Building Bazley's bound for ¹A₁, ³B₂ and ¹B₂ in Li₂⁴⁺ beside a charge −1/2 (equilateral triangle, R = 1.25 bohr)

Two electrons move in the continuum around fixed point charges: Li(1), Li(2) and X form an equilateral triangle of side R, where R = 1.25. In atomic units Ĥ = h₁ + h₂ + 1/r₁₂, with h = −∇²/2 − 3/r_Li(1) − 3/r_Li(2) + (1/2)/r_X. Energies omit the Coulomb energy among the centres, −2·(3/2)/1.25 + 9/1.25 = 4.8. The point group is C2v, with Li(1) at (0, 0.63, −0.08), Li(2) at (0, −0.63, −0.08) and X at (0, 0, 1.00). In each of the sectors ¹A₁ (totally symmetric), ³B₂ (transforming like y) and ¹B₂, the levels are E₀ ≤ E₁ ≤ …, with each multiplet counted once. Which configurations carry the lower bound on E₀?

Bounds are rounded outwards (lower ones down, upper ones up). Gaps and percentages come from the printed numbers.

The states of h below −1.32 are counted by the eigenvalues above 1 of its Birman–Schwinger kernel. Expanding that in 1518 Sturmians, with a bound on the rest, shows that eigenvalue number 14 is at most 0.953, so there are only 13: 6×a₁ + 3×b₂ + 3×b₁ + a₂. Gaussian orbitals |i⟩ approximate those, and 3×a₁ + 2×b₂ + a₂ + b₁ more, marked °, allow for correlation. Bounds on their residuals prove h ≥ Σ eᵢ|i⟩⟨i| − 1.32(1 − P), where P projects on all 20. These are the main ones used below, with their radius about the centre of |charge|, their mean inverse distance from each kind of centre (which shows where they sit) and their e:

orbital | √⟨r²⟩ | ⟨1/r_Li(1)⟩ | ⟨1/r_X⟩ | e
1a₁ | 0.761 | 1.90 | 0.83 | −6.964
1b₂ | 0.866 | 2.02 | 0.77 | −5.903
2a₁ | 1.39 | 0.87 | 0.73 | −2.818
3a₁ | 1.9 | 0.72 | 0.59 | −2.360
4a₁ | 1.5 | 0.93 | 0.75 | −2.134
2b₂ | 2.2 | 0.67 | 0.45 | −1.991
7a₁° | 1.7 | 1.09 | 0.64 | −1.027
8a₁° | 1.4 | 1.82 | 0.77 | −0.807
4b₂° | 1.7 | 1.43 | 0.60 | −0.571
5b₂° | 1.6 | 1.29 | 0.71 | −0.480

Without repulsion a configuration has its bare energy, the sum of its e. A state with an electron outside P is only known to lie above −6.964 − 1.32 = −8.284, a ceiling on every bound from these orbitals. Bazley's projection restores part of the repulsion: by Cauchy–Schwarz, 1/r₁₂ is at least the operator that is (Q r₁₂ Q)⁻¹ on a set Q of configurations and 0 elsewhere, so that replacement lowers every level. A bound is set either by an eigenvalue of the matrix inside Q or by something left outside. Q starts from the lowest configuration. Each later step adds the lowest one outside if that holds the bound down, and otherwise the one that gains most at that step. The first few give a certificate: with their bare energies D on a diagonal and a rounded matrix M ≥ Q r₁₂ Q, completing squares in D + M⁻¹ − x leaves as many negative ones as there are eigenvalues below x. That is done with the exact M⁻¹ and shown rounded, without terms under 0.0005, and rounding M and x can leave it a little below the table's row for the same configurations. The conclusions use each table's last row, and not these short certificates.

¹A₁ has 9·10/2 (a₁⊗a₁) + 5·6/2 (b₂⊗b₂) + 4·5/2 (b₁⊗b₁) + 2·3/2 (a₂⊗a₂) = 73 configurations. From above, 256 correlated Gaussians give −12.6877, which leaves 1.2403 to recover from bare (1a₁)².

added to Q | its bare energy | bound set by | E₀ ≥ | recovered
(1a₁)² | −6.964 − 6.964 = −13.928 | Q's matrix | −12.893 | 83.4%
(1b₂)² | −5.903 − 5.903 = −11.806 | Q's matrix | −12.834 | 88.2%
1a₁ 3a₁ | −6.964 − 2.360 = −9.324 | Q's matrix | −12.813 | 89.9%
1a₁ 7a₁° | −6.964 − 1.027 = −7.991 | Q's matrix | −12.788 | 91.9%
1b₂ 2b₂ | −5.903 − 1.991 = −7.894 | Q's matrix | −12.786 | 92.1%
1b₂ 4b₂° | −5.903 − 0.571 = −6.474 | Q's matrix | −12.783 | 92.3%
1a₁ 8a₁° | −6.964 − 0.807 = −7.771 | Q's matrix | −12.780 | 92.6%
all 73 |  | Q's matrix | −12.742 | 95.6%

For the first three, with x = −12.816:

rows of M | rows of M⁻¹, to four decimals | diagonal of D + M⁻¹ − x
0.968  −0.328  −0.210 | 1.1745  0.3451  0.1129 | 0.0625
−0.328  1.081  0.108 | 0.3451  1.0319  −0.0210 | 2.0419
−0.210  0.108  1.855 | 0.1129  −0.0210  0.5531 | 4.0451

The quadratic form is about 4.045(v₃ + 0.028v₁ − 0.005v₂)² + 2.042(v₂ + 0.169v₁)² + 0.0008v₁². Outside Q nothing is below 1a₁ 2a₁ at −9.782, so E₀ ≥ −12.816, against the table's −12.813.

³B₂ has 9·5 (a₁⊗b₂) + 4·2 (b₁⊗a₂) = 53 configurations. From above, 128 correlated Gaussians give −12.0616, which leaves 0.8054 to recover from bare 1a₁ 1b₂.

added to Q | its bare energy | bound set by | E₀ ≥ | recovered
1a₁ 1b₂ | −6.964 − 5.903 = −12.867 | Q's matrix | −12.131 | 91.4%
1b₂ 3a₁ | −5.903 − 2.360 = −8.263 | Q's matrix | −12.120 | 92.7%
1b₂ 7a₁° | −5.903 − 1.027 = −6.930 | Q's matrix | −12.105 | 94.6%
1b₂ 4a₁ | −5.903 − 2.134 = −8.037 | Q's matrix | −12.096 | 95.7%
1a₁ 2b₂ | −6.964 − 1.991 = −8.955 | Q's matrix | −12.092 | 96.2%
1b₂ 8a₁° | −5.903 − 0.807 = −6.710 | Q's matrix | −12.088 | 96.7%
1a₁ 4b₂° | −6.964 − 0.571 = −7.535 | Q's matrix | −12.085 | 97.1%
all 53 |  | Q's matrix | −12.074 | 98.5%

For the first three, with x = −12.107:

rows of M | rows of M⁻¹, to four decimals | diagonal of D + M⁻¹ − x
1.360  −0.213  −0.171 | 0.7660  0.1102  0.1072 | 0.0060
−0.213  1.936  −0.469 | 0.1102  0.5693  0.1676 | 4.4133
−0.171  −0.469  1.705 | 0.1072  0.1676  0.6434 | 5.8204

The quadratic form is about 5.820(v₃ + 0.018v₁ + 0.029v₂)² + 4.408(v₂ + 0.024v₁)² + 0.0015v₁². Outside Q nothing is below 1a₁ 2b₂ at −8.955, so E₀ ≥ −12.107, against the table's −12.105.

¹B₂ has 9·5 (a₁⊗b₂) + 4·2 (b₁⊗a₂) = 53 configurations. From above, 256 correlated Gaussians give −11.0692, which leaves 1.7978 to recover from bare 1a₁ 1b₂.

added to Q | its bare energy | bound set by | E₀ ≥ | recovered
1a₁ 1b₂ | −6.964 − 5.903 = −12.867 | Q's matrix | −11.442 | 79.3%
1b₂ 4a₁ | −5.903 − 2.134 = −8.037 | Q's matrix | −11.420 | 80.5%
1b₂ 8a₁° | −5.903 − 0.807 = −6.710 | Q's matrix | −11.382 | 82.6%
1a₁ 2b₂ | −6.964 − 1.991 = −8.955 | Q's matrix | −11.358 | 83.9%
1a₁ 4b₂° | −6.964 − 0.571 = −7.535 | Q's matrix | −11.333 | 85.3%
1a₁ 5b₂° | −6.964 − 0.480 = −7.444 | Q's matrix | −11.314 | 86.4%
1b₂ 3a₁ | −5.903 − 2.360 = −8.263 | Q's matrix | −11.304 | 86.9%
all 53 |  | Q's matrix | −11.238 | 90.6%

For the first three, with x = −11.386:

rows of M | rows of M⁻¹, to four decimals | diagonal of D + M⁻¹ − x
0.703  −0.140  −0.126 | 1.4984  0.2002  0.2010 | 0.0174
−0.140  1.520  −0.470 | 0.2002  0.7604  0.2719 | 4.1094
−0.126  −0.470  1.407 | 0.2010  0.2719  0.8196 | 5.4956

The quadratic form is about 5.496(v₃ + 0.037v₁ + 0.049v₂)² + 4.096(v₂ + 0.046v₁)² + 0.0012v₁². Outside Q nothing is below 1a₁ 2b₂ at −8.955, so E₀ ≥ −11.386, against the table's −11.382.

Taking out of the full Q every configuration with an orbital of one symmetry lowers the bounds by:

orbitals | ¹A₁ | ³B₂ | ¹B₂
a₁ | 1.186 (to bare (1a₁)²) | 0.793 (to bare 1a₁ 1b₂) | 1.629 (to bare 1a₁ 1b₂)
b₂ | 0.072 | 0.793 (to bare 1a₁ 1b₂) | 1.629 (to bare 1a₁ 1b₂)
b₁ | 0.010 | 0.002 | 0.018
a₂ | 0.001 | 0.002 | 0.018

The full bounds took 13 s. In the vector that attains each (uncertified), the slack comes from the projected repulsion and from replacing h by e. Those two parts reach from the unrounded bound up to that vector's own true energy, and so need not add up to the gap to the Gaussians' upper bound. That gap is also given relative to the ionization energy (the ion's ground energy, from a separate trial function, less this level's upper bound: −6.963 + 12.687 = 5.724 for ¹A₁, −6.963 + 12.061 = 5.098 for ³B₂, −6.963 + 11.069 = 4.106 for ¹B₂).

sector | leading weights | true − projected repulsion | ⟨h₁ + h₂⟩ − bare | gap
¹A₁ | (1a₁)² 0.957, (1b₂)² 0.038, 1a₁ 3a₁ 0.0020 | 1.1398 − 1.0831 = 0.0567 | 0.0051 | 0.0543 (0.95%)
³B₂ | 1a₁ 1b₂ 0.997, 1b₂ 3a₁ 0.00059, 1b₂ 4a₁ 0.00044 | 0.7921 − 0.7826 = 0.0095 | 0.0035 | 0.0124 (0.24%)
¹B₂ | 1a₁ 1b₂ 0.986, 1a₁ 2b₂ 0.0047, 1b₂ 4a₁ 0.0021 | 1.7381 − 1.5595 = 0.1786 | 0.0157 | 0.1688 (4.1%)